A correlation in the Ising model with three-spin terms on the square-kagome lattice

The infinite square-kagome lattice has sites A to F in each cell (x,y). The bonds are A–B, A–C, A–D, A–F(0,−1), B–C(1,0), B–E, B–F(0,−1), C–D, C–E(−1,0), D–E, D–F, E–F and their translates, where a bare letter means cell 0. Each site has a spin + or −, and δᵢⱼ is 1 for equal spins and 0 otherwise. Likewise uᵢ = 1 marks a + spin, and tᵢⱼₖ = 1 three spins whose product is +. The Boltzmann weight has a factor (3/4)^δᵢⱼ for each bond and (5/2)^(tᵢⱼₖ) for each triangle of bonds. Bound ⟨tᵢⱼₖ⟩ on sites D, E and F, averaged over the lattice's symmetries, in any periodic Gibbs state.

Bounds are rounded outwards (lower ones down, upper ones up), and the gaps between them come from the printed numbers.

Averaging over lattice symmetries keeps a state Gibbs. In a Gibbs state any finite set of free sites has Boltzmann probabilities given its boundary (the Dobrushin–Lanford–Ruelle equations), but the boundary's distribution is unknown. So any quantity's average lies between its least and greatest conditional mean, and terms that average to zero by symmetry may be added to it first. The tables give these conditional means, with one boundary state for each distinct row of means, and in each ⟨X⟩ is the wanted average.

Let site 0 = A be free, with the boundary 1 = B, 2 = C, 3 = D, 4 = F(0,−1). Take X = (t₀₁₄ + t₀₂₃)/2, Y = (δ₀₂ + δ₀₄)/2 and V = (δ₁₄ + δ₂₃)/2. By symmetry ⟨Y⟩ = ⟨V⟩.
boundary | odds +:− | X | Y | V | X − (2/5)(Y − V) | X + (1/19)(Y − V)
++++ | 2025:1024 | 0.664 | 0.664 | 1 | 0.798 | 0.646
+++− | 9:16 | 1/2 | 1/2 | 1/2 | 1/2 | 0.500
++−+ | 9:16 | 1/2 | 9/25 | 1/2 | 0.556 | 0.493
++−− | 4:25 | 25/29 | 1/2 | 0 | 0.662 | 0.888
+−+− | 4:25 | 25/29 | 25/29 | 0 | 0.517 | 500/551
+−−+ | 25:4 | 25/29 | 1/2 | 1 | 1.062 | 0.836
−+−+ | 4:25 | 25/29 | 4/29 | 0 | 0.807 | 0.869
−−−− | 1600:81 | 0.952 | 81/1681 | 1 | 1.333 | 0.902
X − (2/5)(Y − V) is least at +++−, so ⟨X⟩ ≥ 1/2. X + (1/19)(Y − V) is greatest at +−+−, so ⟨X⟩ ≤ 500/551.

Let sites 0 = A and 1 = C be free, with the boundary 2 = B, 3 = D, 4 = F(0,−1), 5 = B(−1,0), 6 = E(−1,0). Take X = t₀₁₃, Y = (t₀₂₄ + t₁₅₆)/2, V = u₀ and W = u₃. By symmetry ⟨X⟩ = ⟨Y⟩ and ⟨V⟩ = ⟨W⟩.
boundary | odds ++:+−:−+:−− | X | Y | V | W | X − (4/9)(X − Y) − (1/54)(V − W) | X + (1/2)(X − Y) − (1/12)(V − W)
+++++ | 18225:9216:9216:16384 | 0.652 | 0.517 | 0.517 | 1 | 0.601 | 0.760
++++− | 2025:3600:1024:6400 | 0.64564 | 0.59870 | 0.43107 | 1 | 0.635 | 0.717
+++−− | 2025:324:1024:576 | 0.6586 | 0.6835 | 0.5948 | 1 | 0.677 | 0.680
++−++ | 2025:1024:3600:6400 | 0.646 | 0.599 | 0.234 | 1 | 0.639 | 0.733
++−+− | 9:16:16:100 | 109/141 | 116/141 | 25/141 | 1 | 0.810 | 691/846
++−−− | 225:36:400:225 | 225/443 | 625/886 | 261/886 | 1 | 0.609 | 0.468
+−+++ | 225:400:400:64 | 0.7346 | 0.5739 | 0.5739 | 0 | 0.653 | 0.767
+−++− | 36:225:64:36 | 289/361 | 261/361 | 261/361 | 0 | 0.753 | 0.779
+−+−− | 3600:2025:6400:324 | 0.682 | 0.633 | 0.456 | 0 | 0.652 | 0.669
+−−++ | 36:64:225:36 | 289/361 | 261/361 | 100/361 | 0 | 0.761 | 0.816
+−−+− | 64:400:400:225 | 0.7346 | 0.5739 | 0.4261 | 0 | 0.655 | 0.779
+−−−− | 256:144:1600:81 | 0.838 | 0.850 | 0.192 | 0 | 0.840 | 0.816
−+−++ | 2025:1024:324:576 | 0.6586 | 0.6835 | 0.7721 | 1 | 0.674 | 0.665
−+−+− | 225:400:36:225 | 225/443 | 625/886 | 625/886 | 1 | 0.601 | 0.434
−+−−− | 100:16:16:9 | 109/141 | 116/141 | 116/141 | 1 | 0.798 | 0.763
−−−++ | 3600:6400:2025:324 | 0.6822 | 0.6326 | 0.8098 | 0 | 0.645 | 0.640
−−−+− | 256:1600:144:81 | 0.838 | 0.850 | 0.892 | 0 | 0.827 | 0.758
−−−−− | 25600:14400:14400:729 | 0.5224 | 0.7256 | 0.7256 | 0 | 0.59927 | 0.360
X − (4/9)(X − Y) − (1/54)(V − W) is least at −−−−−, so ⟨X⟩ ≥ 0.5992. X + (1/2)(X − Y) − (1/12)(V − W) is greatest at ++−+−, so ⟨X⟩ ≤ 691/846.

Let sites 0 = F(0,−1), 1 = A and 2 = B be free, with the boundary 3 = D(0,−1), 4 = E(0,−1), 5 = C, 6 = D, 7 = C(1,0), 8 = E. Take X = t₀₁₂, Y = (t₀₃₄ + t₁₅₆ + t₂₇₈)/3, V = (δ₀₃ + δ₀₄)/2 and W = (δ₅₆ + δ₇₈)/2. By symmetry ⟨X⟩ = ⟨Y⟩ and ⟨V⟩ = ⟨W⟩.
boundary | X | Y | V | W | X − (5/13)(X − Y) − (1/12)(V − W) | X + (1/12)(X − Y) − (1/17)(V − W)
++++++ | 0.690 | 0.543 | 0.543 | 1 | 0.672 | 0.729
+++++− | 0.714 | 0.622 | 0.560 | 1/2 | 0.674 | 0.718
++++−− | 0.670 | 0.616 | 0.529 | 1 | 0.688 | 0.702
+++−+− | 0.7594 | 0.7048 | 0.6455 | 0 | 0.685 | 0.726
+++−−− | 0.677 | 0.683 | 0.489 | 1/2 | 0.680 | 0.677
++−−−− | 0.664 | 0.708 | 0.564 | 1 | 0.717 | 0.686
+−++++ | 0.714 | 0.622 | 1/2 | 1 | 0.720 | 0.751
+−+++− | 0.759 | 0.705 | 1/2 | 1/2 | 0.738 | 0.764
+−++−− | 0.67652 | 0.68254 | 1/2 | 1 | 0.721 | 0.705
+−+−+− | 412/551 | 363/551 | 1/2 | 0 | 0.672 | 0.726
+−+−−− | 0.767 | 0.808 | 1/2 | 1/2 | 0.783 | 0.764
+−−−−− | 0.590 | 0.745 | 1/2 | 1 | 0.691 | 0.606
−−++++ | 0.670 | 0.616 | 0.210 | 1 | 0.715 | 0.721
−−+++− | 0.677 | 0.683 | 0.199 | 1/2 | 0.704 | 0.694
−−++−− | 0.664 | 0.708 | 0.220 | 1 | 0.746 | 0.706
−−+−+− | 0.7674 | 0.8079 | 0.1480 | 0 | 0.771 | 0.755
−−+−−− | 0.58987 | 0.74475 | 0.24829 | 1/2 | 0.6704 | 0.592
−−−−−− | 0.72383 | 0.80362 | 0.19638 | 1 | 0.821 | 0.7645
X − (5/13)(X − Y) − (1/12)(V − W) is least at −−+−−−, so ⟨X⟩ ≥ 0.6704. X + (1/12)(X − Y) − (1/17)(V − W) is greatest at −−−−−−, so ⟨X⟩ ≤ 0.7645.

Using every such identity gives a linear program for the boundary states' probabilities. Each row below adds one set of free sites, which replaces any that it contains. Gaps are relative to |⟨tᵢⱼₖ⟩ − 1/2|, the distance from random states, which is 0.221 at the last row's midpoint.
region added | unknowns | ⟨tᵢⱼₖ⟩ ≥ | ⟨tᵢⱼₖ⟩ ≤ | gap | time
each single site | 17 | 0.544 | 0.863 | 144% | 0.02 s
A, B | 27 | 0.648 | 0.783 | 61% | 0.02 s
A, C | 52 | 0.650 | 0.777 | 57% | 0.04 s
A, B, D | 52 | 0.682 | 0.759 | 35% | 0.04 s
F(0,−1), A, B | 56 | 0.690 | 0.757 | 30% | 0.04 s
A, B, D, E | 42 | 0.690 | 0.757 | 30% | 0.03 s
A, B, C, D, E | 20 | 0.704 | 0.735 | 14% | 0.02 s
A, B, C, D, E, C(1,0) | 24 | 0.711 | 0.728 | 7.7% | 0.03 s
F(0,−1), A, B, C, D, E, C(1,0) | 72 | 0.7169 | 0.7246 | 3.5% | 0.1 s
A, B, D, E, A(1,0), B(1,0), C(1,0), D(1,0) | 200 | 0.7187 | 0.7227 | 1.8% | 1 s

In row 9, the range is [0.6709, 0.7463] from one region and its own symmetries alone, [0.7044, 0.7397] with identities between single sites and [0.7166, 0.7246] with those between pairs. With the weight (3/4)^(δᵢⱼ) changed to w^(δᵢⱼ), row 9 gives [0.7281, 0.7561] at w = 2/5, [0.7214, 0.7366] at w = 3/5, [0.7145, 0.7204] at w = 5/6 and [0.7127, 0.7179] at w = 10/11.